Five particles with a Coulomb-plus-linear potential: the lowest level of each permutation symmetry

Five particles of equal mass move in the three-dimensional continuum at zero total momentum, with H = Σpᵢ²/2m + Σv(rᵢⱼ) over 10 pairs and v(r) = r − 2/r. Units are ħ = m = 1. Functions of their positions are sorted by Young diagrams, from the symmetric [5] to the antisymmetric [1,1,1,1,1]. Bound the bottom E of the spectrum for each diagram. Which orderings follow?

Bounds and ranges are rounded outwards (lower ends down, upper ends up). Gaps come from the printed numbers.

Pairs. At zero total momentum H is the sum over pairs of ap² + v with a = 2/5 (Hall–Post), so an even pair is above that operator's lowest even level, and an odd pair above its lowest odd one. These are at least −1.937 and 0.816. On average, even pairs outnumber odd ones by the diagram's content, Σ(column − row).
Stars. H is also half the sum, over each choice of a central particle, of the others moving independently around it in ap² + v with a = 1/4 (Lévy-Leblond). They must fill its levels as if each column of the diagram were one kind of fermion. Let Fₙ be the sum of the lowest n states; labels such as 1p count the levels within a partial wave. A column of length n then contributes [(5 − n)Fₙ + nFₙ₋₁]/2. The lowest states are at or above −3.636 (1s) and 0.030 (1p ×3).
diagram | content | even, odd pairs | pairs: E ≥
[5] | 10 | 10, 0 | −19.37
[4,1] | 5 | 7.5, 2.5 | −12.49
[3,2] | 2 | 6, 4 | −8.36
[3,1,1] | 0 | 5, 5 | −5.61
[2,2,1] | −2 | 4, 6 | −2.86
[2,1,1,1] | −5 | 2.5, 7.5 | 1.27
[1,1,1,1,1] | −10 | 0, 10 | 8.16
Stars beat pairs for none of these; for [1,1,1,1,1] they give 2.5 F₄ ≥ −8.87.

Upper bounds come from one determinant for each column, a product that has exactly that symmetry because the columns fill nested sets of oscillator orbitals, the lowest being exp(−r²/2s), filled in the order x, y, z, xx, xy, xz, yy, …. With Q quanta, their internal kinetic energy is (Q + 6)/2s, and their potential energy is a sum of Talmi integrals Iₖ, the means of v in the densities r²ᵏ exp(−r²/2s). As v is concave in r², any tangent α + λr² lies above it, and that solvable problem bounds E from the same side (envelope theory). The gap to the best lower bound is relative to the trial state's kinetic energy.
diagram | Q | ⟨V⟩ | s | E ≤ | envelope: E ≤ | gap
[5] | 0 | 10I₀ | 0.114 | −15.55 | −3.21 | 15%
[4,1] | 1 | (15/2)I₀ + (5/2)I₁ | 0.161 | −7.78 | 1.90 | 22%
[3,2] | 2 | (23/4)I₀ + (7/2)I₁ + (3/4)I₂ | 0.21 | −1.99 | 5.97 | 33%
[3,1,1] | 2 | 5I₀ + 5I₁ | 0.214 | −1.44 | 5.97 | 22%
[2,2,1] | 3 | (7/2)I₀ + (11/2)I₁ + I₂ | 0.264 | 3.33 | 9.40 | 36%
[2,1,1,1] | 3 | (5/2)I₀ + (15/2)I₁ | 0.269 | 4.00 | 9.40 | 16%
[1,1,1,1,1] | 5 | (81/8)I₁ − (11/4)I₂ + (21/8)I₃ | 0.36 | 11.35 | 15.10 | 21%

What follows. The bounds order 16 of the 21 pairs of diagrams, through chains of these steps: [5] is below [4,1] and [3,2]; [4,1] is below [3,1,1] and [2,2,1]; [3,2] and [3,1,1] are below [2,1,1,1]; [2,2,1] and [2,1,1,1] are below [1,1,1,1,1]. The step from [5] to [4,1] costs between 3.0 and 11.6.